Umbrella motion of iodoborane

Let x measure the pyramidal distortion at B in iodoborane (SMILES BI), as mass-weighted distance from planarity along a relaxed path, in units of 0.51 √u Å. In cm⁻¹, on the whole line,

H = −64.8 d²/dx² + V, V = 3442x² − 53x⁴ + 5x⁶.

V was fitted to CCSD(T)/def2-TZVPP energies for |x| ≤ 1.3 (rms error under 0.5 cm⁻¹); the rounded numbers define H. Bound the lowest even and odd levels, E₀ and E₁, and their difference δ. All claims are about this model, not about experiment.

Bounds, including derived ones and any figure marked "at most", are rounded outwards (lower ones down, upper ones up). Widths, ratios and the percentage come from the printed numbers.

V has a single minimum, at x = 0, with harmonic quantum 944.5. A tangent to V as a function of x² is an oscillator that lies under it:

V ≈ −0.281 + 3301.6x² + (0.01 + 5x²)(x² − 5.301)².

Dropping the last term gives E₀ ≥ 462.25, from −0.281 + √(64.8·3301.6). That falls short of the best upper bound below by 2.0% of the zero-point energy, 471.5. The tangent at x² = 5.31 gives E₁ ≥ 1384.90, from −2.820 + 3√(64.8·3302.08).

Bazley and Fox keep part of what was dropped: R² ≥ RPR for any projector P. For that take

V = −1949.96 + 3581.4x² + (29 + 5x²)(x² − 8.2)².

Its oscillator has states |n⟩ at −1949.96 + 481.741(2n + 1), and R = x² − 8.2 has ⟨n|R|n⟩ = 0.06726(2n + 1) − 8.2 and ⟨n + 2|R|n⟩ = 0.06726√((n + 1)(n + 2)). The rest of V is 29R² + 5(xR)². With P on the first N states of a given parity (in the last square, on x times those), only finitely many levels move. For N = 1, R|0⟩ = −8.133|0⟩ + 0.09511|2⟩ and xR|1⟩ = −2.074|0⟩ − 2.859|2⟩ + 0.08545|4⟩, so the even block is

[471.4, 7.2, −0.9; 7.2, 499.9, −1.2; −0.9, −1.2, 2385.7],

with lowest eigenvalue at least 469.6; the first unmoved even level is 4313. The smaller of the two bounds E₀, and is already above the tangent bound. Upper ends in the table are Ritz values in the same N + 2 states.

N | E₀ | E₁ | δ | width/final δ | time
1 | [469.6, 471.6] | [1410.6, 1413.3] | [939.0, 943.7] | 0.0050 | 7 ms
2 | [471.546132, 471.546188] | [1413.22717, 1413.22736] | [941.68098, 941.68123] | 2.7×10⁻⁷ | 9 ms
3 | [471.54618656, 471.54618715] | [1413.2273485, 1413.2273527] | [941.68116, 941.68117] | 1.1×10⁻⁸ | 7 ms
4 | [471.546187147, 471.546187148] | [1413.22735260, 1413.22735261] | [941.68116, 941.68117] | 1.1×10⁻⁸ | 10 ms

The two brackets separate at N = 1. At N = 2 the lower bound on E₀ is off by at most 5.6×10⁻⁵ and the upper one by at most 8.6×10⁻⁷. The last row also gives E₂ in [2352.1739, 2352.1740] and E₃ in [3288.5644, 3288.5645]. So the fundamental of iodoborane is 0.9970 times the harmonic one, and the next spacing, in [938.94654, 938.94665], is provably smaller than δ.

With the same V and other masses, and R chosen afresh for each:

change | kinetic coefficient | N | E₀ | δ | lower end/941.68116
D for H throughout | 39.4 | 4 | [367.814, 367.815] | [734.75, 734.76] | 0.780
T for H throughout | 30.9 | 4 | [325.775, 325.776] | [650.86, 650.87] | 0.691

Gaps and ratios use the printed bounds unless stated. Intermediate decimals and uncertified values are each rounded from full precision. The final bounds are the row N = 4, and the worked block is the row N = 1.